Two-sided bounds on the π ionization energies of cinnoline

Cinnoline, C₈H₆N₂, has the SMILES c1ccc2nnccc2c1, whose order numbers its heavy atoms. It is held planar, with these (y, z) in Å: C1 (−0.40, −2.16), C2 (1.02, −2.07), C3 (1.64, −0.85), C4 (0.87, 0.34), N5 (1.54, 1.54), N6 (0.87, 2.66), C7 (−0.49, 2.64), C8 (−1.24, 1.49), C9 (−0.56, 0.26), C10 (−1.17, −1.02). Hydrogens lie on the outer bisectors, with C–H = 1.09 Å. Ĥ is the Coulomb Hamiltonian of 8 of its 10 valence π electrons (60 electrons in all are frozen) in 8 orbitals: π₂² π₃² π₄² π₅² of Hartree–Fock (RHF) in 6-31G, and the lowest 4 of the 5 virtual π combinations closest to the STO-3G space. Its rounded integrals define a finite-basis problem, not the continuum one. Energies are in eV, with totals counted from E(RHF) = −415.121 Eh. The Fock levels are π₂ −13.53 (18% each on C1 and N6), π₃ −11.72 (28% on C8), π₄ −9.78, π₅ −8.84, π₆ 3.22 (24% on N5), π₇ 4.68 (22% on C7), π₈ 6.87 (23% on C10) and π₉ 9.10. Percentages are uncertified weights of orbitals on atoms and, below, of vectors in excitations i → a of the RHF determinant (only the largest are listed).

ψ is the lowest of 1764 ¹A′ states (in Cs). Bound the vertical ionization energies I₁ ≤ I₂ ≤ …, counted within each symmetry, to ²A″ states of C₈H₆N₂⁺ in the same orbitals, with trial spaces of up to n + 1 holes and n particles (1h, 2h1p, …) and sharp floors under higher levels. Bounds are rounded outwards. Widths are taken from the printed bounds; other table entries, intermediate steps and diagnostics use unrounded values.

As exceptions, the intervals for I + ε and comparisons between bounds come from the printed numbers. In the tables, the Ritz value θ₁ is an upper bound, and so is rounded up.

A converged Temple bound fixes ψ's energy at −2.2002. Counted from there, Ritz values θ_j are upper bounds on I_j. Let W be the Gram matrix of their residuals, with W₁₁ = σ₁². Let β_m be level m + 1, rounded down after an untimed diagonalization and proved by a Cholesky factorization, so that I_(m+1) ≥ β_m. If θ_m < β_m, the eigenvalues of the m×m matrix θ_j δ_jk − W_jk/√((β_m − θ_j)(β_m − θ_k)) are lower bounds on I₁ to I_m (Lehmann; Temple for m = 1).

²A″ has 2352 states, beginning with 89% π₅ hole, 88% π₄ hole, 83% π₃ hole and 71% π₂ hole, and β₁ = 9.83, β₂ = 11.49 and β₃ = 12.63. The bare π₅ hole has θ = 8.841 + 2.200, and 23% of its variance is from 2h1p terms; its largest part is 6.9% π₃ π₄ π₅ → π₇ π₈. At 3h2p, θ₁ = 9.105, θ₂ = 9.973, W₁₁ = 4.552, W₂₂ = 4.702 and |W₁₂| = 0.06221. Temple gives I₁ ≥ 9.105 − 4.552/(9.83 − 9.105) ≈ 2.82. For m = 2 the diagonal is 9.105 − 4.552/2.385 = 7.20 and 9.973 − 4.702/1.517 = 6.87, and the coupling 0.06221/√(2.385×1.517) = 0.0327, so I₁ ≥ 6.87 and I₂ ≥ 7.19.
space | size | ms | θ₁ | σ₁ | I₁ ≥ (m = 1) | I₁ ≥ (m = 2) | I₁ ≥ (m = 3) | I₂ without β₁ | I₃ without β₂
1h | 4 | 19 | 11.05 | 6.43 | – | – | – | ≤ 11.99 | ≤ 13.92
2h1p | 68 | 20 | 10.37 | 5.49 | – | −227 | – | [−16.48, 11.36] | ≤ 13.09
3h2p | 412 | 34 | 9.11 | 2.13 | 2.82 | 6.87 | 5.99 | [7.86, 9.98] | [8.21, 11.67]
4h3p | 1176 | 230 | 9.03 | 1.42 | 6.52 | 8.20 | 8.46 | [9.03, 9.90] | [9.17, 11.57]
5h4p | 1940 | 1300 | 8.980 | 0.321 | 8.858 | 8.938 | 8.951 | [9.800, 9.841] | [11.38, 11.50]
6h5p | 2284 | 2400 | 8.9786 | 0.160 | 8.9485 | 8.9683 | 8.9715 | [9.826, 9.839] | [11.461, 11.498]
At 4h3p, m = 3 is 4.4 times as tight as Temple.

The best bounds, including those from β, compare with Koopmans' theorem (ε is the Fock level, as rounded) as follows, for the distinct tabulated levels enclosed to within 2 eV:
state | largest part | I | width/I | Koopmans' −ε | I + ε
1 ²A″ | 89% π₅ hole | [8.9715, 8.9786] | 0.079% | 8.84 | [0.1315, 0.1386]
2 ²A″ | 88% π₄ hole | [9.83, 9.839] | 0.092% | 9.78 | [0.050, 0.059]
3 ²A″ | 83% π₃ hole | [11.49, 11.498] | 0.070% | 11.72 | [−0.230, −0.222]